Temple's inequality by Wick ordering in two dimensions

(a) A particle in two dimensions has H = −∇² + V with V = x⁴/10 + y⁴/5 − xy/5 + y² (ħ²/2m = 1). E₀ is its lowest energy. Enclose E₀ from the mean and variance of H in a Gaussian.
(b) As in (a), with V = x⁴/10 + y⁴/5 + 4x² − xy/5 + y².

Bounds are rounded outwards (lower ones down, upper ones up), and energy variances are rounded up. Gaps and percentages come from the rounded numbers as printed.

(a) The ground state is unchanged by every reversal of coordinates that keeps V; let E₁ be the next such level. With V₀ = 9x²/16 + y²,
  V − V₀ = (1/10)(x² − y²/2 − 45/16)² + (7/40)(y² − 45/56)² + (1/10)(xy − 1)² − 2249/2240
V₀'s first such excited state is the one that grows as x² times its Gaussian, at 3/4 + 1 + 3/2 + 3/2 = 19/4, so E₁ ≥ 19/4 − 2249/2240 > 37/10 = ρ. If E₁ ≥ ρ, then (H − E₀)(H − ρ) ≥ 0, so a state of mean energy η < ρ and variance σ² gives Temple's bounds η − σ²/(ρ − η) ≤ E₀ ≤ η.

If a Gaussian φ² gives x the variance α, the Wick powers :x²: = x² − α, :x³: = x³ − 3αx and :x⁴: = x⁴ − 6αx² + 3α² are orthogonal, with ⟨(:xⁿ:)²⟩ = n!αⁿ. Mixed powers are their products. In them, the constant term of Hφ/φ is η and the rest gives σ².

Take φ = e^(−x²/2 − y²/2), with variances (1/2, 1/2). Then
  Hφ/φ = x⁴/10 + y⁴/5 − x² − xy/5 + 2
    = (1/10):x⁴: + (1/5):y⁴: − (7/10):x²: − (1/5):xy: + (3/5):y²: + 69/40
  σ² = (1/10)²(3/2) + (1/5)²(3/2) + (7/10)²(1/2) + (1/5)²(1/4) + (3/5)²(1/2) ≤ 0.51
with 48% of that from :x²:. So η = 69/40 and E₀ ≥ 69/40 − 0.51/(37/10 − 69/40) = 927/632 > 1.466.

Take φ = e^(−3x²/8 − 5y²/8), with variances (2/3, 2/5). Then
  Hφ/φ = x⁴/10 + y⁴/5 − 9x²/16 − xy/5 − 9y²/16 + 2
    = (1/10):x⁴: + (1/5):y⁴: − (13/80):x²: − (1/5):xy: − (33/400):y²: + 611/375
  σ² = (1/10)²(128/27) + (1/5)²(384/625) + (13/80)²(8/9) + (1/5)²(4/15) + (33/400)²(8/25) ≤ 0.109
with 43% of that from :x⁴:. So η = 611/375 and E₀ ≥ 611/375 − 0.109/(37/10 − 611/375) > 1.576.

So 1.576 ≤ E₀ ≤ 1.630, a gap of 3.4% of the zero-point energy (1.61). Numerically (uncertified) E₀ ≈ 1.6070. On the same scale the lower bounds 1.466 and 1.576 miss it by 8.8% and 1.9%, and the upper bounds 1.725 and 1.630 by 7.3% and 1.4%.

(b) With V₀ = 4x² + 9y²/4,
  V − V₀ = (1/10)(x² − y²/2)² + (7/40)(y² − 25/7)² + (1/10)(xy − 1)² − 653/280
V₀'s first such excited state is the one that grows as y² times its Gaussian, at 2 + 3/2 + 3 + 3 = 19/2, so E₁ ≥ 19/2 − 653/280 > 71/10 = ρ.

Take φ = e^(−x² − 3y²/4), with variances (1/4, 1/3). Then
  Hφ/φ = x⁴/10 + y⁴/5 − xy/5 − 5y²/4 + 7/2
    = (1/10):x⁴: + (1/5):y⁴: + (3/20):x²: − (1/5):xy: − (17/20):y²: + 507/160
  σ² = (1/10)²(3/32) + (1/5)²(8/27) + (3/20)²(1/8) + (1/5)²(1/12) + (17/20)²(2/9) ≤ 0.18
with 89% of that from :y²:. So η = 507/160 and E₀ ≥ 507/160 − 0.18/(71/10 − 507/160) = 62859/20128 > 3.1229.

Take φ = e^(−x² − 5y²/8), with variances (1/4, 2/5). Then
  Hφ/φ = x⁴/10 + y⁴/5 − xy/5 − 9y²/16 + 13/4
    = (1/10):x⁴: + (1/5):y⁴: + (3/20):x²: − (1/5):xy: − (33/400):y²: + 12559/4000
  σ² = (1/10)²(3/32) + (1/5)²(384/625) + (3/20)²(1/8) + (1/5)²(1/10) + (33/400)²(8/25) ≤ 0.0346
with 71% of that from :y⁴:. So η = 12559/4000 and E₀ ≥ 12559/4000 − 0.0346/(71/10 − 12559/4000) > 3.1310.

So 3.1310 ≤ E₀ ≤ 3.1398, a gap of 0.28% of the zero-point energy. Numerically (uncertified) E₀ ≈ 3.13603. On the same scale the lower bounds 3.1229 and 3.1310 miss it by 0.42% and 0.16%, and the upper bounds 3.1688 and 3.1398 by 1.0% and 0.12%.